The anatomy of a DQG certificate for the hydroperoxide ion (HOO⁻), (14e, 9o)

The model geometry is Cs, with these bond lengths in Å: O1–O2 1.49; O1–H 0.96. Angle: H–O1–O2 99°. H is the Coulomb Hamiltonian of 14 electrons in the 9 natural orbitals of a ¹A′ CASSCF/def2-SVP solution, with 2 inner orbitals (2 a′) kept full. This finite model is defined by its integrals in double precision, and its lower bounds say nothing about the continuum.

Orbitals (Cs labels; main atomic weights):
1 (a″): π(O1–O2); O1 2p 66%, O2 2p 34%
2 (a′): mixed; O2 2p 63%, O1 2s 25%
3 (a′): σ(O1–O2); O1 2s 36%, O2 2p 34%
4 (a″): π*(O1–O2); O2 2p 65%, O1 2p 34%
5 (a′): mainly s; O2 2s 64%, O1 2s 20%
6 (a′): σ(O1–H); O1 2p 64%, H 1s 31%
7 (a′): σ(O1–O2); O1 2p 54%, O2 2p 40%
8 (a′): σ*(O1–O2); O2 2p 56%, O1 2p 31%
9 (a′): σ*(O1–H); H 1s 58%, O1 2p 25%

The determinant Φ with occupations |222222200⟩ lies at −150.0043 hartree. E is H's lowest singlet eigenvalue, in millihartree (mEh) from there, and −E will be called the correlation energy. Which spin and symmetry blocks of the D, Q and G conditions carry the lower bound, and which squares hold its slack?

Energy bounds are rounded outwards (lower ones down, upper ones up). The gaps and percentages that follow come from the printed numbers, except the channels' shares in Φ and Ψ, which are rounded to add up to 100%.

⟨H⟩ is linear in the one- and two-electron density matrices (the moments), so its minimum under conditions that every state obeys is a lower bound, here certified in interval arithmetic. The minimizing moments are called the optimum. With annihilators a, occupations n = a†a and their total N, ⟨B†B⟩ ≥ 0 for any linear combination B of monomials aa (D), a†a† (Q) or a†a (G). The moments are spin-invariant, and obey the sum rules ⟨X(N − 14)⟩ = ⟨XS_z⟩ = 0 for X = 1 or a†a. So the 14 electrons form 28 singlet and 63 triplet pairs, and the 4 holes 3 and 3. The singlet operators are P(p,q) = (a_p↑a_q↓ + a_q↑a_p↓)/√2, P(p,p) = a_p↑a_p↓ and C(p,q) = (a†_p↑a_q↑ + a†_p↓a_q↓)/√2, and the triplets are represented by R(p,q) = a_p↑a_q↑ and M(p,q) = a†_p↑a_q↓. Each condition thus splits into a singlet and a triplet channel, which are matrices with a row for each operator.

Full CI (302 ¹A′ functions) gives a state Ψ with the leading weights |222222200⟩ 0.955, |222222020⟩ 0.027, |222220202⟩ 0.0098, |222221111⟩ 0.0049, |222202220⟩ 0.00078, |222022220⟩ 0.00064 and occupations 2.000, 1.999, 1.999, 1.999, 1.998, 1.974, 1.940, 0.065, 0.027. Ψ proves E ≤ −78.32 and is numerically exact, so a lower bound's gap to that is its own slack. DQG gives E ≥ −81.18 in 1.5 s, a gap of 2.86 mEh, or 3.7% of the correlation energy.

The multipliers found write H − L = Σ w B†B, with L the bound and w ≥ 0 in mEh, up to the sum rules and the spin average. So in Φ the squares add up to −L = 81.18 mEh. These are the largest, with the leading terms of each normalized B (all such details are uncertified).
block | terms of B that annihilate Φ | its other terms | w | ⟨B†B⟩ in Φ | product
G singlet A′ | 0.59 C(7,8) − 0.57 C(6,9) − 0.19 C(1,4) + … | 0.16 C(6,6) + 0.14 C(8,7) − 0.10 C(9,6) + 0.10 C(1,1) − 0.07 C(5,5) + … | 1456 | 0.030 | 43.7
G triplet A′ | 0.82 M(6,9) − 0.25 M(7,8) + 0.20 M(3,9) + … | −0.10 M(9,6) + 0.06 M(8,7) + … | 697 | 0.013 | 9.06
G triplet A′ | 0.79 M(7,8) − 0.25 M(7,7) − 0.17 M(3,8) + … | −0.13 M(8,7) + … | 357 | 0.018 | 6.43
Q singlet A′ | 0.57 P†(5,5) + 0.53 P†(3,5) − 0.31 P†(5,8) + … | 0.05 P†(8,8) | 1432 | 0.0025 | 3.58
That is 77% of the sum.

In Ψ they add up to the gap, and the bound would be exact if every B annihilated Ψ. These are the largest there.
block | terms of B that annihilate Φ | its other terms | w | ⟨B†B⟩ in Ψ | product
G singlet A′ | 0.59 C(7,8) − 0.57 C(6,9) − 0.19 C(1,4) + … | 0.16 C(6,6) + 0.14 C(8,7) − 0.10 C(9,6) + 0.10 C(1,1) − 0.07 C(5,5) + … | 1456 | 0.00029 | 0.422
G singlet A′ | 0.69 C(6,9) + 0.33 C(7,8) + 0.31 C(9,9) + … | 0.29 C(6,6) − 0.17 C(7,7) − 0.07 C(4,4) − 0.06 C(5,5) + 0.05 C(9,6) + … | 1043 | 0.00039 | 0.407
G singlet A′ | 0.48 C(7,8) + 0.35 C(3,7) − 0.29 C(3,6) + … | −0.24 C(6,6) + 0.07 C(8,7) + 0.06 C(7,7) + 0.05 C(5,5) + 0.05 C(4,4) + … | 526 | 0.00060 | 0.316
G singlet A′ | 0.50 C(5,8) + 0.40 C(8,9) − 0.34 C(3,8) + … | 0.14 C(6,6) − 0.08 C(7,7) − 0.03 C(2,2) − 0.03 C(4,4) + … | 234 | 0.0012 | 0.281
That is 50% of the sum.

Each channel's share of those two sums, over all its squares before rounding, and the bound without it:
channel | rows | in Φ | in Ψ | E ≥ without it | factor on the gap
D singlet | 45 | 5% | 3% | −82.20 | ×1.36
D triplet | 36 | < 1% | < 1% | −81.18 | ×1.00
Q singlet | 45 | 12% | 9% | −99.4 | ×7.37
Q triplet | 36 | < 1% | 17% | −83.91 | ×1.95
G singlet | 81 | 60% | 60% | −192.6 | ×40.0
G triplet | 81 | 23% | 11% | −84.67 | ×2.22

Without the G singlet, the optimum violates G, for example on orbitals 6 [σ(O1–H)], 7 [σ(O1–O2)], 8 [σ*(O1–O2)] and 9 [σ*(O1–H)]. Take B₁ = a†₈↑a₇↑, B₂ = a†₇↓a₈↓ and B₃ = a†₆↑a₉↑.
rounded mean of | Ψ | optimum
B₁†B₁ = n₇↑(1−n₈↑) = n₇↑ − n₇↑n₈↑ | 0.967 | 0.942
B₂†B₂ = (1−n₇↓)n₈↓ = n₈↓ − n₇↓n₈↓ | 0.029 | 0.055
B₃†B₃ = (1−n₆↑)n₉↑ = n₉↑ − n₆↑n₉↑ | 0.013 | 0.055
B₁†B₂ = a†₇↑a₈↑a†₇↓a₈↓ = a†₇↑a†₇↓a₈↓a₈↑ | −0.162 | −0.227
B₁†B₃ = a†₇↑a₈↑a†₆↑a₉↑ = −a†₆↑a†₇↑a₉↑a₈↑ | 0.025 | 0.226
B₂†B₃ = a†₈↓a₇↓a†₆↑a₉↑ = −a†₆↑a†₈↓a₉↑a₇↓ | −0.007 | 0.000
For B = B₁ + 2B₂ − 2B₃, the last column gives ⟨B†B⟩ = 0.942 + 4×0.055 + 4×0.055 − 4×0.227 − 4×0.226 − 8×0.000 = −0.430, against 0.443 in Ψ.

Without the Q singlet, the optimum violates Q, for example on orbitals 7 [σ(O1–O2)] and 8 [σ*(O1–O2)]. Take B₁ = a†₈↑a†₈↓ and B₂ = a†₇↑a†₇↓.
rounded mean of | Ψ | optimum
B₁†B₁ = (1−n₈↑)(1−n₈↓) = 1 − n₈↑ − n₈↓ + n₈↑n₈↓ | 0.965 | 0.940
B₂†B₂ = (1−n₇↑)(1−n₇↓) = 1 − n₇↑ − n₇↓ + n₇↑n₇↓ | 0.027 | 0.018
B₁†B₂ = a₈↓a₈↑a†₇↑a†₇↓ = a†₇↑a†₇↓a₈↓a₈↑ | −0.162 | −0.178
For B = B₁ + 4B₂, the last column gives ⟨B†B⟩ = 0.940 + 16×0.018 − 8×0.178 = −0.196, against 0.101 in Ψ.

Without the G triplet, the optimum violates G, for example on orbitals 7 [σ(O1–O2)] and 9 [σ*(O1–H)]. Take B₁ = a†₉↑a₉↓ and B₂ = a†₇↑a₇↓.
rounded mean of | Ψ | optimum
B₁†B₁ = (1−n₉↑)n₉↓ = n₉↓ − n₉↑n₉↓ | 0.0027 | 0.0016
B₂†B₂ = (1−n₇↑)n₇↓ = n₇↓ − n₇↑n₇↓ | 0.0026 | 0.0013
B₁†B₂ = a†₉↓a₉↑a†₇↑a₇↓ = a†₇↑a†₉↓a₉↑a₇↓ | 0.0007 | 0.0039
In the last column the cross term's size exceeds the Cauchy–Schwarz limit √(0.0016×0.0013) = 0.0014. For B = B₁ − B₂, ⟨B†B⟩ = 0.0016 + 0.0013 − 2×0.0039 = −0.0049, against 0.0039 in Ψ.

Without the Q triplet, the optimum violates Q, for example on orbitals 7 [σ(O1–O2)] and 8 [σ*(O1–O2)]. For B = a†₇↑a†₈↑, B†B = (1−n₇↑)(1−n₈↑) = 1 − n₇↑ − n₈↑ + n₇↑n₈↑ has the mean 0.0004 in Ψ, but −0.0016 in that optimum.

Without the D singlet, the optimum violates D, for example on orbitals 7 [σ(O1–O2)], 8 [σ*(O1–O2)] and 9 [σ*(O1–H)]. Take B₁ = a₇↓a₇↑, B₂ = a₈↓a₈↑ and B₃ = a₉↓a₉↑.
rounded mean of | Ψ | optimum
B₁†B₁ = n₇↑n₇↓ | 0.968 | 0.968
B₂†B₂ = n₈↑n₈↓ | 0.030 | 0.030
B₃†B₃ = n₉↑n₉↓ | 0.011 | 0.011
B₁†B₂ = a†₇↑a†₇↓a₈↓a₈↑ | −0.162 | −0.165
B₁†B₃ = a†₇↑a†₇↓a₉↓a₉↑ | −0.008 | −0.033
B₂†B₃ = a†₈↑a†₈↓a₉↓a₉↑ | 0.002 | −0.008
For B = B₁ + 4B₂ + 3B₃, the last column gives ⟨B†B⟩ = 0.968 + 16×0.030 + 9×0.011 − 8×0.165 − 6×0.033 − 24×0.008 = −0.163, against 0.251 in Ψ.

Dropping a single symmetry block of G gives these lower bounds, and factors on the gap.
symmetry | rows | singlet | triplet
A′ | 53 | −192.6 (×40.0) | −84.66 (×2.22)
A″ | 28 | −81.20 (×1.01) | −81.19 (×1.00)